Sturmian bounds for H₆⁵⁺ as a trigonal prism

Nuclei 1–3 (charge 1) are at height z = 1.8, 1.8 from the z axis, at azimuths 0°, 120° and 240°; nuclei 4–6 (charge 1) are at height z = −1.8, 1.8 from the z axis, at azimuths 0°, 120° and 240°. They are held fixed. An electron in ℝ³, at distances r₁, …, r₆ from them, has H = −½Δ − 1/r₁ − … − 1/r₆ in atomic units. We enclose its ground energy E.

Bounds are rounded outwards (lower ones down, upper ones up). Gaps come from the printed bounds.

The point group D₃h makes all 6 sites equivalent. The table gives the distances Rᵢⱼ, the potential of the other charges Zⱼ, and ⟨H⟩ (rounded up) in each nucleus's own 1s orbital. Distances, overlaps and matrices are shown rounded, but used unrounded.
site | to 1 | to 2 | to 3 | to 4 | to 5 | to 6 | Σ Zⱼ/Rᵢⱼ | 1s energy
1 | 0 | 3.12 | 3.12 | 3.6 | 4.76 | 4.76 | 1.34 | −1.83
Site 1 gives E ≤ −1.83, and merging all 6 units of charge gives E ≥ −18.

In the inner product of −½Δ + k²/2, k/rᵢ = Σₙ Pᵢₙ/n, where Pᵢₙ projects on the n² Sturmians of shell n about site i (hydrogen orbitals, all with exponent k). So H ≥ −k²/2 exactly when K = Σ ZᵢPᵢₙ/n is at most k (Birman–Schwinger). Past shell N, replacing 1/n by 1/(N+1) raises K and gives a lower bound on E, while replacing it by 0 gives an upper bound. As Σₙ Pᵢₙ = 1, either leaves a finite matrix.

For N = 1, K ≤ 3 + ½Σ ZᵢPᵢ₁, and that sum's nonzero eigenvalues are those of Mᵢⱼ = S(Rᵢⱼ)Zⱼ, with the overlap S(R) = (1+kR)e^(−kR). For a positive v, the top one lies between the least and greatest (Mv)ᵢ/vᵢ (Collatz–Wielandt). At k = 3.55, S(3.12) = 0.00019 and the rest are under 0.0005. Each row sums to 1 + 2×0.00019 + …, which unrounded is at most 1.001. So K ≤ 3 + 1.001/2 ≤ 3.55, and E ≥ −6.30125.
For the upper bound, K ≥ Σ ZᵢPᵢ₁. At k = 1.25, S(3.12) = 0.099, S(3.6) = 0.061 and S(4.76) = 0.018. Each row sums to 1 + 2×0.099 + 0.061 + 2×0.018, which unrounded is at least 1.296. So K reaches 1.296 ≥ 1.25, and E ≤ −0.78125.

More shells, with k tuned, give these bounds in interval arithmetic. Only functions invariant under D₃h are needed, as the ground state is positive.
N | functions | tail 6/(N+1) | lower | upper | gap/(−E) | time
1 | 1 | 3 | −6.13 | −0.81 | 252% | 10 ms
2 | 4 | 2 | −3.57 | −1.14 | 115% | 10 ms
3 | 10 | 3/2 | −2.60 | −1.55 | 50% | 10 ms
4 | 20 | 6/5 | −2.26 | −1.86 | 19% | 10 ms
6 | 56 | 6/7 | −2.136 | −2.072 | 3.0% | 10 ms
8 | 120 | 2/3 | −2.120 | −2.094 | 1.2% | 20 ms
12 | 364 | 6/13 | −2.1125 | −2.1051 | 0.35% | 0.1 s
16 | 816 | 6/17 | −2.1109 | −2.1076 | 0.16% | 0.9 s
20 | 1540 | 2/7 | −2.1103 | −2.1084 | 0.090% | 3.5 s
From N = 12 to 20 the gap falls like N^−2.7. The upper bound passes site 1's −1.83 by N = 4. An uncertified Ritz calculation in 294 Gaussians gives −2.1095.

A cut only misprices the weight beyond it. Here, uncertified, are the N = 20 trial state's weights ⟨Pᵢₙ⟩ in percent, the Gaussians' ⟨1/rᵢ⟩ = −∂E/∂Zᵢ, and the same derivative of the N = 2 lower bound.
site | n=1 | 2 | 3 | 4 | 5 | 6 | n>6 | ⟨1/rᵢ⟩ | at N=2
1 | 8.8 | 13.1 | 21.4 | 25.3 | 17.2 | 7.3 | 6.9 | 0.409 | 1.17
So ⟨−½Δ⟩ ≈ −2.110 + 6×0.409 ≈ 0.34.

Multiplying every length by t, at N = 16, with the nuclear repulsion U ≥ 4.017/t:
t | E | gap/(−E) | E + U at least
0.25 | [−6.1926, −6.1914] | 0.019% | 9.87
0.5 | [−3.7149, −3.7133] | 0.043% | 4.31
0.75 | [−2.6799, −2.6777] | 0.082% | 2.67
1 | [−2.1109, −2.1076] | 0.16% | 1.90
1.25 | [−1.7533, −1.7481] | 0.30% | 1.46
1.5 | [−1.5114, −1.5030] | 0.56% | 1.16
2 | [−1.220, −1.198] | 1.8% | 0.788